A waveguide of width 3 with two bulges

x | 0 | 2 | 6 | 7 | 11 | 13 | 17 | 21 | 22 | 24 | 28 | 30 | 32
ceiling | 3 | 1 | 2 | 3 | 3 | 4 | 1 | 1 | 2 | 1 | 4 | 2 | 3
floor | 0 | 0 | 0 | 0 | 0 | 0 | 0 | 0 | 0 | 0 | 0 | 0 | 0

Two hard walls run straight between these heights, and level beyond them. Bound the eigenvalues λₙ of −∇² below the continuum.

Bounds are rounded outwards (lower ones down, upper ones up), and all levels with the potential V are rounded down. Gaps and percentages come from the printed numbers, and those over 300% keep two significant digits.

The continuum's edge is π²/9 = 1.096623. A cross-section of width w costs at least V = π²/w², so the lowest level of −f″ + Vf is a lower bound. Trial states f(x) times the local transverse ground state instead see W = V + (π²(a² + ab + b²)/3 + (a − b)²/4)/w², where a and b are the floor's and ceiling's slopes. So every level of −f″ + Wf is an upper bound (Born–Huang).

x | w | a, b | Ww²
0 to 2 | 3 to 1 | 0, −1 | 4π²/3 + 1/4 = 13.41
2 to 6 | 1 to 2 | 0, 1/4 | 49π²/48 + 1/64 = 10.09
6 to 7 | 2 to 3 | 0, 1 | 4π²/3 + 1/4 = 13.41
7 to 11 | 3 | 0, 0 | π² = 9.870
11 to 13 | 3 to 4 | 0, 1/2 | 13π²/12 + 1/16 = 10.75
13 to 17 | 4 to 1 | 0, −3/4 | 19π²/16 + 9/64 = 11.86
17 to 21 | 1 | 0, 0 | π² = 9.870
21 to 22 | 1 to 2 | 0, 1 | 4π²/3 + 1/4 = 13.41
22 to 24 | 2 to 1 | 0, −1/2 | 13π²/12 + 1/16 = 10.75
24 to 28 | 1 to 4 | 0, 3/4 | 19π²/16 + 9/64 = 11.86
28 to 30 | 4 to 2 | 0, −1 | 4π²/3 + 1/4 = 13.41
30 to 32 | 2 to 3 | 0, 1/2 | 13π²/12 + 1/16 = 10.75

At the energy edge − κ², the solution that decays on the left starts with f′/f = κ. By Sturm, a level lies lower exactly if f has a node or ends with f′/f < −κ. In unit steps, integrate with each step's least V at κ = 0.43, and with its largest W at κ = 0. The integration carries unrounded values.

to x | w there | least V | f′/f | largest W | f′/f
1 | 2 | 1.097 | 0.430 | 3.352 | 1.360
2 | 1 | 2.467 | 1.151 | 13.409 | 3.506
3 | 5/4 | 6.317 | 2.310 | 10.091 | 3.000
4 | 3/2 | 4.386 | 1.874 | 6.458 | 2.321
5 | 7/4 | 3.223 | 1.535 | 4.485 | 1.851
6 | 2 | 2.467 | 1.269 | 3.295 | 1.500
7 | 3 | 1.097 | 0.657 | 3.352 | 1.502
8 | 3 | 1.097 | 0.513 | 1.097 | 0.600
9 | 3 | 1.097 | 0.463 | 1.097 | 0.375
10 | 3 | 1.097 | 0.444 | 1.097 | 0.273
11 | 3 | 1.097 | 0.436 | 1.097 | 0.214
12 | 7/2 | 0.806 | 0.224 | 1.195 | 0.256
13 | 4 | 0.617 | −0.083 | 0.878 | 0.016
14 | 13/4 | 0.617 | −0.452 | 1.123 | 0.041
15 | 5/2 | 0.934 | −0.779 | 1.898 | 0.659
16 | 7/4 | 1.579 | −0.639 | 3.873 | 1.615
17 | 1 | 3.223 | 1.202 | 11.861 | 3.278
18 | 1 | 9.870 | 2.987 | 9.870 | 2.963
19 | 1 | 9.870 | 2.993 | 9.870 | 2.962
20 | 1 | 9.870 | 2.993 | 9.870 | 2.962
21 | 1 | 9.870 | 2.993 | 9.870 | 2.962
22 | 2 | 2.467 | 1.335 | 13.409 | 3.508
23 | 3/2 | 2.467 | 1.254 | 4.780 | 1.944
24 | 1 | 4.386 | 1.847 | 10.755 | 3.105
25 | 7/4 | 3.223 | 1.534 | 11.861 | 3.281
26 | 5/2 | 1.579 | 0.920 | 3.873 | 1.706
27 | 13/4 | 0.934 | 0.493 | 1.898 | 0.993
28 | 4 | 0.617 | 0.107 | 1.123 | 0.514
29 | 3 | 0.617 | −0.198 | 1.490 | 0.593
30 | 2 | 1.097 | −0.029 | 3.352 | 1.439
31 | 5/2 | 1.579 | 0.534 | 2.689 | 1.275
32 | 3 | 1.097 | 0.471 | 1.721 | 0.870

The first ends above −0.43 with no node, so no level is below 0.9117. The second fails to show binding. These and finer steps give these levels, where with V only the first is a bound:

step | levels with V | with W
1 | 0.9188, 0.9990 | unbound
1/4 | 0.9926 | unbound
1/32 | 1.0173 | unbound

Cutting off a lead 1.5 widths down with a Robin wall of coefficient κ leaves a tail that costs at least its threshold minus κ². So λₙ is at least the smaller of that and the cut region's n-th level, which finite elements bound by Lehmann–Goerisch. The same functions, with tails that decay at the rate κ, give upper bounds. Binding is the edge minus the upper bound.

n | κ | lower | upper | binding/edge | gap/binding
1 | 0.1556 | 1.07237 | 1.07238 | 2.21% | 0.041%

Neumann cuts at x = 0 and 32 leave level 2 at or above 1.365, so exactly one level lies below the edge. Of the binding energy of λ₁, in steps of 1/32, V gives 330%, and W gives nothing.